Ising chain, with J₁, J₂, J₃, K, L and h

An infinite chain has spins σ = ±1. The energy is the sum over i of w = J₁σᵢ₋₁σᵢ + J₂σᵢ₋₂σᵢ + J₃σᵢ₋₃σᵢ + Kσᵢ₋₂σᵢ₋₁σᵢ + Lσᵢ₋₄σᵢ₋₃σᵢ₋₁σᵢ − hσᵢ. Bound the least energy per site, E₀, over all sequences, for (J₁, J₂, J₃, K, L, h) = (5, 8, 1, 1, 1, 6) and (−3, 1, −1, 2, 1, 3).

A sequence is a walk v → v′ on 16 states, the last four symbols, and w(x) is the cost of appending x. For any function u, u(v′) − u(v) telescopes, so E₀ ≥ min [w + u(v′) − u(v)] over all steps. Any cycle's mean cost is an upper bound, and the best u reaches the minimum mean cycle.

For (5, 8, 1, 1, 1, 6), no step is cheaper than appending + to −−−−, so E₀ ≥ −5 − 8 − 1 + 1 − 1 − 6 = −20. Let fₖ(v) = min [w + fₖ₋₁(v′)], with f₀ = 0, be the least cost of k steps from v.

v | w(+) | w(−) | f₁ | f₂ | f₃ | f₄
++++ | 10 | −10 | −10 | −14 | −24 | −36
+++− | −4 | 4 | −4 | −14 | −26 | −34
++−+ | −8 | 8 | −8 | −14 | −16 | −30
++−− | −18 | 18 | −18 | −30 | −38 | −40
+−++ | 6 | −6 | −6 | −8 | −22 | −34
+−+− | −4 | 4 | −4 | −14 | −24 | −32
+−−+ | −12 | 12 | −12 | −20 | −22 | −36
+−−− | −18 | 18 | −18 | −28 | −36 | −38
−+++ | 8 | −8 | −8 | −12 | −22 | −34
−++− | −2 | 2 | −2 | −16 | −28 | −36
−+−+ | −10 | 10 | −10 | −16 | −18 | −32
−+−− | −16 | 16 | −16 | −28 | −36 | −38
−−++ | 8 | −8 | −8 | −10 | −24 | −36
−−+− | −6 | 6 | −6 | −16 | −22 | −30
−−−+ | −10 | 10 | −10 | −18 | −20 | −34
−−−− | −20 | 20 | −20 | −30 | −38 | −40

Cutting the walk into free pieces of k steps gives E₀ ≥ min fₖ/k = −20, −15, −38/3, −10. Karp's algorithm finds the cycle (++−−), which gives E₀ ≤ −9, leaving gaps of 38%, 21%, 13%, 3.4%. Gaps are relative to the full range of the energy per site, from the minimum to the maximum mean cycle, 29. Take u = min [fₖ + 9k] over k = 0 to 4. Then no excess Δ = w + u(v′) − u(v) + 9 is negative:

v | u | Δ(+) | Δ(−)
++++ | −1 | 19 | 0
+++− | 0 | 5 | 1
++−+ | 0 | 1 | 17
++−− | −12 | 0 | 29
+−++ | 0 | 15 | 2
+−+− | 0 | 4 | 3
+−−+ | −3 | 0 | 24
+−−− | −10 | 0 | 25
−+++ | 0 | 16 | 1
−++− | −1 | 8 | 0
−+−+ | −1 | 0 | 20
−+−− | −10 | 0 | 25
−−++ | 0 | 17 | 0
−−+− | 0 | 2 | 5
−−−+ | −1 | 0 | 20
−−−− | −12 | 0 | 29

Δ vanishes along ++−− → +−−+ → −−++ → −++− → ++−−, which repeats (++−−), so E₀ = −J₂ − L = −9. No other cycle ties. A cheapest fault, …(++−−) ++−++−− (++−−)…, pays 8 on −++− → ++−+, 1 on ++−+ → +−++ and 2 on +−++ → −++−, or 11 in all. Now vary h ≥ 0 alone. As E₀ is concave, certificates at the crossings and limits (not shown) prove the whole table.

a ground state | E₀ | range
(++−−) | −9 | 0 ≤ h ≤ 17
(+++−) | (−1 − h)/2 | 17 ≤ h ≤ 25
(++++−) | (10 − 3h)/5 | 25 ≤ h ≤ 35
(+) | 16 − h | h ≥ 35

For (−3, 1, −1, 2, 1, 3), no step is cheaper than appending + to −+−+, so E₀ ≥ −3 − 1 − 1 − 2 − 1 − 3 = −11.

v | w(+) | w(−) | f₁ | f₂ | f₃ | f₄
++++ | −3 | 3 | −3 | −6 | −9 | −12
+++− | −3 | 3 | −3 | −12 | −15 | −20
++−+ | −9 | 9 | −9 | −12 | −17 | −20
++−− | −1 | 1 | −1 | −10 | −11 | −16
+−++ | −3 | 3 | −3 | −8 | −11 | −14
+−+− | 1 | −1 | −1 | −10 | −13 | −18
+−−+ | −9 | 9 | −9 | −10 | −15 | −18
+−−− | 3 | −3 | −3 | −4 | −9 | −10
−+++ | −5 | 5 | −5 | −8 | −11 | −14
−++− | −1 | 1 | −1 | −10 | −13 | −18
−+−+ | −11 | 11 | −11 | −14 | −19 | −22
−+−− | 1 | −1 | −1 | −8 | −9 | −14
−−++ | −1 | 1 | −1 | −6 | −9 | −12
−−+− | −1 | 1 | −1 | −12 | −15 | −20
−−−+ | −7 | 7 | −7 | −8 | −13 | −16
−−−− | 1 | −1 | −1 | −6 | −7 | −12

So E₀ ≥ min fₖ/k = −11, −7, −19/3, −11/2. Karp's algorithm finds the cycle (++++−), which gives E₀ ≤ −17/5, leaving gaps of 81%, 38%, 31%, 22%. Gaps are relative to the full range, 47/5. Take u = min [fₖ + (17/5)k] over k = 0 to 4. Then no excess Δ = w + u(v′) − u(v) + 17/5 is negative:

v | u | Δ(+) | Δ(−)
++++ | 0 | 2/5 | 0
+++− | −32/5 | 0 | 48/5
++−+ | −34/5 | 0 | 74/5
++−− | −16/5 | 0 | 38/5
+−++ | −6/5 | 0 | 16/5
+−+− | −22/5 | 0 | 28/5
+−−+ | −28/5 | 0 | 58/5
+−−− | 0 | 14/5 | 2/5
−+++ | −8/5 | 0 | 18/5
−++− | −22/5 | 0 | 28/5
−+−+ | −44/5 | 0 | 94/5
−+−− | −6/5 | 0 | 18/5
−−++ | 0 | 4/5 | 0
−−+− | −32/5 | 0 | 48/5
−−−+ | −18/5 | 0 | 38/5
−−−− | 0 | 4/5 | 12/5

Δ vanishes along +++− → ++−+ → +−++ → −+++ → ++++ → +++−, which repeats (++++−), so E₀ = (J₁ + J₂ + J₃ − K − 3L − 3h)/5 = −17/5. No other cycle ties. A cheapest fault, …(++++−) +++++− (++++−)…, pays 2/5 on ++++ → ++++. Now vary J₃ alone.

a ground state | E₀ | range
(+) | J₃ − 2 | J₃ ≤ −3/2
(++++−) | (J₃ − 16)/5 | −3/2 ≤ J₃ ≤ 9/4
(++++−−−) | (−8 − 5J₃)/7 | 9/4 ≤ J₃ ≤ 17/6
(+++−−−) | (−1 − 3J₃)/3 | J₃ ≥ 17/6